A one-dimensional mixture of two Bose gases and two Fermi gases with contact repulsion

Spinless particles fill an infinite line, with ħ = 1, total density 1 and pair potentials λc δ(x − x′). We bound the ground-state energy per particle, E, at λ = 0.05, 0.2, 1 and 10.

Species | Density | Mass | c with A | c with B | c with C | c with D
A (boson) | 0.2 | 1 | 4 | 2 | 1 | 2
B (boson) | 0.2 | 1.25 | 2 | 2 | 2 | 2
C (fermion) | 0.3 | 5 | 1 | 2 | – | 1
D (fermion) | 0.3 | 1 | 2 | 2 | 1 | –

Bounds on E and e(γ) are rounded outwards (lower ones down, upper ones up). Gaps come from the printed numbers.

A Lieb–Liniger gas of density n, inverse mass μ and coupling g has the energy density μn³e(γ)/2, with γ = g/(μn). Here e rises from γ at weak coupling to π²/3, and is enclosed from its integral equation, at the unrounded γ. The lowest state of any symmetry is bosonic, so this is a lower bound for any set of species that share μ and g. Split H into such pieces, where the μ's of those that hold a species add to at most its 1/mass, and the g's of those that hold a pair to at most its λc. The pieces' energies add to a lower bound. Like fermions never meet, so their coupling counts as ∞.

λ | Piece | n | μ | g | γ | e(γ) ≥ | Energy
0.05 | ABCD | 1 | 0.043 | 0.05 | 1.16 | 0.7163 | 0.01540
0.05 | ABD | 0.7 | 0.046 | 0.05 | 1.55 | 0.8836 | 0.00697
0.05 | A | 0.2 | 0.911 | 0.1 | 0.549 | 0.3955 | 0.00144
0.05 | C | 0.3 | 0.157 | ∞ | ∞ | 3.289 | 0.00697
0.05 | D | 0.3 | 0.911 | ∞ | ∞ | 3.289 | 0.04045
So E ≥ 0.0712. Unused coupling: BC 0.05.
0.2 | ABCD | 1 | 0.17 | 0.2 | 1.18 | 0.7226 | 0.0614
0.2 | ABD | 0.7 | 0.17 | 0.2 | 1.68 | 0.9337 | 0.0272
0.2 | A | 0.2 | 0.66 | 0.4 | 3.03 | 1.359 | 0.0036
0.2 | C | 0.3 | 0.03 | ∞ | ∞ | 3.289 | 0.0013
0.2 | D | 0.3 | 0.66 | ∞ | ∞ | 3.289 | 0.0293
So E ≥ 0.122. Unused coupling: BC 0.2.
1 | ABCD | 1 | 0.2 | 1 | 5.00 | 1.768 | 0.1768
1 | ABD | 0.7 | 0.6 | 1 | 2.38 | 1.175 | 0.1209
1 | A | 0.2 | 0.2 | 2 | 50.0 | 3.042 | 0.0024
1 | D | 0.3 | 0.2 | ∞ | ∞ | 3.289 | 0.0089
So E ≥ 0.309. Unused coupling: BC 1.
10 | ABCD | 1 | 0.2 | 7.5 | 37.5 | 2.966 | 0.2966
10 | ABD | 0.7 | 0.6 | 10.8 | 25.7 | 2.834 | 0.2916
10 | AD | 0.5 | 0.2 | 1.7 | 17.0 | 2.641 | 0.0330
So E ≥ 0.621. Unused coupling: AA 20, AB 1.7, AC 2.5, BB 1.7, BC 12.5, BD 1.7, CD 2.5.

From above, a group of species shares one Lieb–Liniger wavefunction, with μ averaged over its particles and g over its pairs. Groups that overlap are independent, and add the mean field λc n n′ for each two of their species. Separate domains divide the line; n is then the density inside one, and its energy is weighted by its share.

λ | Group | Domain (share) | n | μ | g | γ | e(γ) ≤ | Energy
0.05 | AB | 1 (1) | 0.4 | 0.9 | 0.125 | 0.347 | 0.2682 | 0.00772
0.05 | C | 1 (1) | 0.3 | 0.2 | ∞ | ∞ | 3.290 | 0.00888
0.05 | D | 1 (1) | 0.3 | 1 | ∞ | ∞ | 3.290 | 0.04442
Mean field adds 0.02550, so E ≤ 0.0866.
0.2 | AB | 1 (1) | 0.4 | 0.9 | 0.5 | 1.39 | 0.8162 | 0.0235
0.2 | C | 1 (1) | 0.3 | 0.2 | ∞ | ∞ | 3.290 | 0.0089
0.2 | D | 1 (1) | 0.3 | 1 | ∞ | ∞ | 3.290 | 0.0444
Mean field adds 0.1020, so E ≤ 0.179.
1 | AB | 1 (0.41) | 40/41 | 0.9 | 2.5 | 2.85 | 1.312 | 0.2248
1 | C | 2 (0.59) | 30/59 | 0.2 | ∞ | ∞ | 3.290 | 0.0255
1 | D | 2 (0.59) | 30/59 | 1 | ∞ | ∞ | 3.290 | 0.1276
Mean field adds 0.1525, so E ≤ 0.531.
10 | AB | 1 (0.43) | 40/43 | 0.9 | 25 | 29.9 | 2.892 | 0.4505
10 | C | 2 (0.21) | 10/7 | 0.2 | ∞ | ∞ | 3.290 | 0.2014
10 | D | 3 (0.36) | 5/6 | 1 | ∞ | ∞ | 3.290 | 0.3427
So E ≤ 0.995.

Method | λ = 0.05 | λ = 0.2 | λ = 1 | λ = 10
E ≥, pieces of one species (0.03 s per λ) | 0.0572 | 0.063 | 0.072 | 0.076
E ≥, pieces of up to two species (0.09 s) | 0.0640 | 0.093 | 0.183 | 0.272
E ≥, pieces of up to three species (0.1 s) | 0.0683 | 0.111 | 0.270 | 0.540
E ≥, pieces of up to four species (0.2 s) | 0.0712 | 0.122 | 0.309 | 0.621
E ≤, all independent | 0.0868 | 0.182 | 0.663 | 5.977
E ≤, one group | 1.1844 | 1.185 | 1.185 | 1.185
E ≤, all apart | 0.3140 | 0.453 | 0.720 | 0.999
E ≤, best grouping | 0.0866 | 0.179 | 0.531 | 0.995
best gap/upper bound | 18% | 32% | 42% | 38%